Bosons in a Landau level at ν = 2 with V₀, V₂ and V₄ repulsion: bounds in the thermodynamic limit

Bosons are restricted to a Landau level of the infinite plane, at filling ν = 2. Pairs of relative angular momentum m have the energies V₀ = 1, V₂ = 0.5 and V₄ = 0.5, and the others none. The magnetic length is 1. Bound e, the least energy per particle of a translation-invariant state.

Bounds are rounded outwards (lower ones down, upper ones up). Gaps come from the printed numbers.

Uncorrelated bosons have e₀ = 2ν Σ V_m = 8. A condensate with one vortex per cell has e = ν Σ_G u(G) over the reciprocal lattice, with u = Σ V_m L_m(G²) exp(−G²/2) = (2 − 3 G² + (7/4) G⁴ − (1/3) G⁶ + (1/48) G⁸) exp(−G²/2). Averaged over translations, these bound e from above. Each u is taken at the unrounded G, and r collects the further shells and the rounding.
Triangular, G ≈ 0, 2.69, 4.67, 5.39: 2·[2 + 6·0.0738 + 6·0.0376 + 6·0.00400 + r] ≤ 5.385, with r ≈ 4×10⁻⁵.
Square, G ≈ 0, 2.51, 3.54, 5.01: 2·[2 + 4·0.0875 + 4·0.184 + 4·0.0141 + r] ≤ 6.316, with r ≈ 0.0152.

The pair projector on m has the Fourier transform 4π L_m(q²) exp(−q²/2), with Laguerre's L_m. A positive-definite interaction costs at least its Hartree energy less its self-energy, which for that projector is ν − (−1)^m per particle. Pairs with odd m don't occur, so their energies can be changed freely, and the others can be lowered. So use any pair energies w_m with w_m ≤ V_m for even m and P(x) = Σ w_m L_m(x) ≥ 0 for x = q² ≥ 0. Then e ≥ Σ_even w_m + 3 Σ_odd w_m.
With w₀, …, w₃ = 1, 0.38, 0.45, 0, Σ w_m L_m(x) = 1.83 − 1.28 x + 0.45 x²/2!. An exact root count shows P ≥ 0, with a local minimum of 0.0096 at q ≈ 1.69. So e ≥ 1·1.45 + 3·0.38 ≥ 2.590.
With w₀, …, w₇ = 1, 0.51, 0.5, 0.3, 0.28, 0.1, 0, −0.01, Σ w_m L_m(x) = 2.68 − 3.96 x + 3.87 x²/2! − 2.07 x³/3! + 0.43 x⁴/4! + 0.11 x⁵/5! − 0.07 x⁶/6! + 0.01 x⁷/7!. An exact root count shows P ≥ 0, with local minima of 0.0055 at q ≈ 1.30, 0.038 at q ≈ 2.69 and 13 at q ≈ 4.84. So e ≥ 1·1.78 + 3·0.9 ≥ 4.480.

The table gives the best such bound, with w_m to six places, as more m are used, so its rows are separate certificates that can beat the more coarsely rounded working above. It also describes the dual optimum (uncertified): the rings where P = 0, which carry all its structure factor, and its pairs per particle in each channel, which would be 4 without correlations.
m ≤ | e ≥ | gap | first rings, q | pairs, m = 0, 2, … | time
1 | 1.000 | 168% | – | 1.00 | 80 ms
3 | 2.605 | 106% | 1.69 | 2.61, 0 | 0.3 s
5 | 4.061 | 51% | 1.35, 2.84 | 3.70, 0.72, 0 | 0.2 s
7 | 4.505 | 34% | 1.30, 2.69, 4.78 | 3.22, 2.58, 0, 11.1 | 0.2 s
9 | 4.505 | 34% | 1.30, 2.69, 4.78 | 3.21, 2.58, 0, 11.1 | 0.2 s
13 | 4.526 | 33% | 1.30, 2.69, 4.64 | 3.09, 2.88, 0, 10.7 | 0.4 s
21 | 4.537 | 32% | 1.30, 2.68, 4.50 | 3.05, 2.98, 0, 10.5 | 0.6 s
33 | 4.537 | 32% | 1.30, 2.69, 4.48 | 3.06, 2.97, 0, 10.5 | 1 s
So 4.537 ≤ e ≤ 5.385, with the lower bound from the row m ≤ 21, whose own certificate isn't printed. Gaps are shares of e₀ − 5.385 = 2.615, and include the trial state's error.

Other fillings, with m ≤ 21:
ν | e ≥ | e ≤ | best state tried
2/3 | 0.967 | 1.795 | triangular
3/2 | 3.194 | 4.039 | triangular
3 | 7.227 | 8.078 | triangular
6 | 15.300 | 16.155 | triangular
20 | 52.993 | 53.849 | triangular